A two-dimensional donor with Rashba coupling

In effective atomic units, H = ½p² + 2(σ_xp_y − σ_yp_x) − 1/r, with Pauli matrices σ. Enclose E, the lowest level with J_z = L_z + σ_z/2 = 1/2, in the 2D continuum.

Bounds are rounded outwards (lower ones down, upper ones up), and each ε up to which W ≥ 0 is proved is rounded down. Gaps and percentages come from the printed numbers.

Without the attraction, H₀ has the lowest band ½p² − √((2p_y)² + (2p_x)²). Its minimum is at |p| = 2, where the energy is E₀ = −2²/2 = −2.

Absorbing the coupling into a matrix gauge field costs at most (4 + 4)/2, so the diamagnetic inequality gives E ≥ −2 − 4 = −6. Giving 0.245p² to the attraction puts its lowest level in this sector, n = 1/2, at −2/0.49. Then the band of H₀ − 0.245p² starts at −2²/1.02 = −200/51. Together, E ≥ −8.004. From above, the trial function e^(−λr) with n, m, spin = 1/2, 0, ↑ has ⟨H⟩ = 0.5λ² − 2λ, and λ = 2 gives E ≤ −2.

To prove E ≥ ε, show that H − ε has no negative eigenvalue. For a share t of the kinetic energy, write H − ε = [t(p² + λ²)/2 − 1/r] + W. The bracket is diagonal in the Sturmians, which are Coulomb functions with the common exponent λ and ⟨1/r⟩ = 1. Its entries are tλn − 1, with n = radial nodes + |m| + ½, so only the first few are negative. If W ≥ 0, then W ≥ WP(PWP)⁻¹PW for any projector P (Aronszajn), and with P on a few Sturmians that leaves a finite matrix. For one function φ, with w = ⟨s, Wφ⟩ on each Sturmian s, the determinant changes sign, so that one negative eigenvalue is lifted, if ⟨φ, Wφ⟩ + Σw²/(tλn − 1) < 0. Sturmians left out of a table have w = 0.

Take t = 0.38, λ = 3.5 and ε = −5.58. Then the band of H₀ − 0.19p² starts at −2²/1.24 = −100/31. That is at least ε + tλ²/2 = −3.2525, so W ≥ 0. For the single Sturmian φ with n, m, spin = 1/2, 0, ↑,
  Wφ = [1.085/r − 0.545 + 2(σ_xp_y − σ_yp_x)]φ.
The table has each operator's element between s and φ at λ = 1. By scaling, w is their sum with the weights −0.545/3.5 ≈ −0.155714 and 2, plus 1.085 for s = φ.
s (n, m, spin) | overlap | σ_xp_y − σ_yp_x | w | tλn − 1 | w²/(tλn − 1)
1/2, 0, ↑ | 1/2 | 0 | 1.0071 | −0.335 | −3.0276
3/2, 0, ↑ | −1/2 | 0 | 0.077857 | 0.995 | 0.00609
3/2, 1, ↓ | 0 | √2/2 | 1.4142 | 0.995 | 2.0100
The last column and ⟨φ, Wφ⟩ = 1.0071 add up to −0.0044 < 0. That lifts the bracket's only negative entry, so E ≥ −5.58.

A mixture φ = Σ c·s does better, at t = 0.28, λ = 4 and ε = −5.09. Then the band of H₀ − 0.14p² starts at −2²/1.44 = −25/9. That covers ε + tλ²/2 = −2.85. With ⟨X⟩ for ⟨s, Xφ⟩ at λ = 4,
  w = ⟨s, Wφ⟩ = 2.88·n·c − 2.91⟨1⟩ + 2⟨σ_xp_y − σ_yp_x⟩.
s (n, m, spin) | c | ⟨1⟩ | ⟨σ_xp_y − σ_yp_x⟩ | w | tλn − 1 | w²/(tλn − 1)
1/2, 0, ↑ | 20 | 2.7500 | −4.9497 | 10.898 | −0.44 | −269.92
3/2, 0, ↑ | −2 | −3.0000 | 1.2247 | 2.5394 | 0.68 | 9.4832
3/2, 1, ↓ | −7 | −2.84151 | 14.8492 | 7.7272 | 0.68 | 87.808
5/2, 0, ↑ | −1 | −0.12500 | 4.9497 | 3.0632 | 1.8 | 5.2129
5/2, 1, ↓ | 1 | 2.1405 | −2.4495 | −3.9279 | 1.8 | 8.5713
7/2, 0, ↑ | 0 | 0.37500 | −1.2247 | −3.5407 | 2.92 | 4.2933
7/2, 1, ↓ | 0 | −0.353553 | −1.73205 | −2.4353 | 2.92 | 2.0311
Here Σ cw = 151.8 and the last column sums to −152.5. Their total is negative, so E ≥ −5.09.

Now P takes all Sturmians with n ≤ N. The upper bound is Rayleigh–Ritz's in the same shells, with its own λ, and both are checked in interval arithmetic.
N | functions | λ | t | lower | upper | gap/binding | seconds, given λ
1/2 | 1 | 3.5 | 0.38 | −5.58 | −2.0 | 1.2 | 0.007
3/2 | 3 | 3 | 0.4 | −5.15 | −4.79 | 0.12 | 0.007
5/2 | 5 | 3 | 0.39 | −5.058 | −4.991 | 0.022 | 0.007
9/2 | 9 | 3 | 0.39 | −5.03947 | −5.0380 | 4.8e-4 | 0.007
13/2 | 13 | 3 | 0.39 | −5.0390820 | −5.039053 | 9.5e-6 | 0.007
19/2 | 19 | 3 | 0.39 | −5.039073999 | −5.039073921 | 2.6e-8 | 0.007
The binding energy obeys 3.039073921 ≤ E₀ − E ≤ 3.039073999, and relative gaps use its lower end. The earlier lower bounds fall short of the best upper one by 32% (diamagnetic inequality), 97.6% (shared kinetic energy), 18% (one-function projection) and 1.7% (mixture).

Perturbation theory from −2 adds −4 (|m| = 1) at second order. Its total, −6.000, is below the best lower bound by 32% of the binding energy.

At N = 9/2 and λ = 3, a small t leaves more Sturmians with tλn < 1, and a large t makes W ≥ 0 fail sooner:
t | 1/(tλ) | W ≥ 0 is proved up to ε = | lower
0.04 | 8.33 | −2.264 | none found
0.1 | 3.33 | −2.673 | −5.056
0.2 | 1.67 | −3.400 | −5.0426
0.39 | 0.855 | −5.034 | −5.03947
0.69 | 0.483 | −9.557 | −9.56

The best Ritz function's moments (uncertified), with the first trial's in brackets, are ⟨1/r⟩ ≈ 4.75 (4.00), ⟨r⟩ ≈ 0.398 (0.500), ⟨σ_xp_y − σ_yp_x⟩ ≈ −2.67 (0) and ⟨σ_z⟩ ≈ 0.333 (1.00). The weights of abs(m) = 0 and 1 are 0.6663 and 0.3337.

Varying a factor on the coupling:
factor | E₀ | binding at least | at most
0.3 | −0.18 | 2.1602 | 2.1603
0.7 | −0.98 | 2.6391 | 2.6394
1 | −2 | 3.0390 | 3.0391
1.4 | −3.92 | 3.5608 | 3.5609

The sector's lowest level of H + g(σ_xp_y − σ_yp_x) is concave in g, and its slope is the mean ⟨σ_xp_y − σ_yp_x⟩. So the chords between lower bounds at ±g and E ≤ −5.039073921 enclose that mean.
g | lower at g | lower at −g | mean ≥ | ≤
0.6 | −6.812751800 | −3.619282265 | −2.96 | −2.36
0.06 | −5.200754578 | −4.880916917 | −2.695 | −2.635
0.006 | −5.055083724 | −5.023099506 | −2.6684 | −2.6624